Two coupled potential curves

(a) A particle on the line with two internal states has H = −d²/dx² + [[V₁, C], [C, V₂]] (ħ²/2m = 1), with V₁ = x² + 2x, V₂ = x² − x + 1 and C = x/2. Enclose its lowest energy E₀.
(b) As in (a), with C = x.
(c) As in (a), with C = 2x.

Bounds are rounded outwards (lower ones down, upper ones up). Gaps and percentages come from the rounded numbers as printed.

(a) Each channel obeys −d²/dx² ≥ W′ − W² with a W of its own. So with Uᵢ = Vᵢ + Wᵢ′ − Wᵢ², H ≥ E if U₁ > E and (U₁ − E)(U₂ − E) ≥ C² everywhere.

Take W₁ = W₂ = 2x/3 + 1/2, and E = −1/2. Then
  U₁ − E = 5x²/9 + 4x/3 + 11/12 = (5/9)(x + 6/5)² + 7/60
  U₂ − E = 5x²/9 − 5x/3 + 23/12
  (U₁ − E)(U₂ − E) − C² = 25x⁴/81 − 5x³/27 − 97x²/108 + 37x/36 + 253/144 = (25/81)(x² − 3x/10 − 9/5)² + (5/27)(x + 15/8)² + 61/576
so E₀ ≥ −1/2 = −0.5.

Upper bound. Put exp(−a(x − bᵢ)²/2) in channel i, with overlap exp(−a(b₁ − b₂)²/4). For a = 1, b₁ = −1 and b₂ = −1, the channels' energies are 1/2 + 1/2 − 1 = 0 and 1/2 + 1/2 + 3 = 4, and their coupling is −1/2. So E₀ ≤ 2 − √(2² + 1/4) = 2 − √17/2 < −0.0615.

So −0.5000 ≤ E₀ ≤ −0.0615, a gap of 44% of the height above the lower adiabatic curve's minimum (0.998). Numerically (uncertified) E₀ ≈ −0.06499. On the same scale the lower bound misses it by 44%, and the upper by 0.35%.

(b) Take W₁ = W₂ = x/2 + 1/2, and E = −5/6. Then
  U₁ − E = 3x²/4 + 3x/2 + 13/12 = (3/4)(x + 1)² + 1/3
  U₂ − E = 3x²/4 − 3x/2 + 25/12
  (U₁ − E)(U₂ − E) − C² = 9x⁴/16 − 7x²/8 + 3x/2 + 325/144 = (9/16)(x² − 4/3)² + (5/8)(x + 6/5)² + 257/720
so E₀ ≥ −5/6 > −0.834.

Take W₁ = 5x/6 + 1 and W₂ = x/3 + 1/12, and E = −1/2. Then
  U₁ − E = 11x²/36 + x/3 + 1/3 = (1/12)(x + 2)² + 2x²/9
  U₂ − E = 8x²/9 − 19x/18 + 263/144
  (U₁ − E)(U₂ − E) − C² = 22x⁴/81 − 17x³/648 − 2579x²/5184 + 37x/144 + 263/432 = (x + 1)²[(22/81)(x − 369/352)² + 941/16896] + (1/64)(x + 34/9)² + 41/1296
so E₀ ≥ −1/2 = −0.5.

For a = 1, b₁ = −6/5 and b₂ = −7/5, the channels' energies are 1/2 + 1/2 − 24/25 = 1/25 and 1/2 + 1/2 + 109/25 = 134/25, and their coupling is −13e^(−1/100)/10. So E₀ ≤ 27/10 − √((133/50)² + 169e^(−1/50)/100) < −0.255.

So −0.500 ≤ E₀ ≤ −0.255, a gap of 25% of the height above the lower adiabatic curve's minimum (0.995). Numerically (uncertified) E₀ ≈ −0.2625. On the same scale the lower bounds −0.834 and −0.500 miss it by 57% and 24%, and the upper by 0.75%.

(c) Take W₁ = W₂ = x/2 + 1/2, and E = −7/4. Then
  U₁ − E = 3x²/4 + 3x/2 + 2 = (3/4)(x + 1)² + 5/4
  U₂ − E = 3x²/4 − 3x/2 + 3
  (U₁ − E)(U₂ − E) − C² = 9x⁴/16 − 5x²/2 + 3x/2 + 6 = (x + 5/3)²[(9/16)(x − 5/3)² + 1/2] + (1/8)(x − 2/3)² + 31/144
so E₀ ≥ −7/4 = −1.75.

Take W₁ = 2x/3 + 1 and W₂ = x/3 + 1/3, and E = −3/2. Then
  U₁ − E = 5x²/9 + 2x/3 + 7/6 = (5/9)(x + 3/5)² + 29/30
  U₂ − E = 8x²/9 − 11x/9 + 49/18
  (U₁ − E)(U₂ − E) − C² = 40x⁴/81 − 7x³/81 − 367x²/162 + 7x/18 + 343/108 = (40/81)(x² − 7x/80 − 12/5)² + (437/4320)(x + 392/437)² + 11803/47196
so E₀ ≥ −3/2 = −1.5.

For a = 1, b₁ = −3/2 and b₂ = −3/2, the channels' energies are 1/2 + 1/2 − 3/4 = 1/4 and 1/2 + 1/2 + 19/4 = 23/4, and their coupling is −3. So E₀ ≤ 3 − √((11/4)² + 9) = 3 − √265/4 < −1.0697.

So −1.5000 ≤ E₀ ≤ −1.0697, a gap of 43% of the height above the lower adiabatic curve's minimum (0.995). Numerically (uncertified) E₀ ≈ −1.07524. On the same scale the lower bounds −1.7500 and −1.5000 miss it by 68% and 43%, and the upper by 0.56%.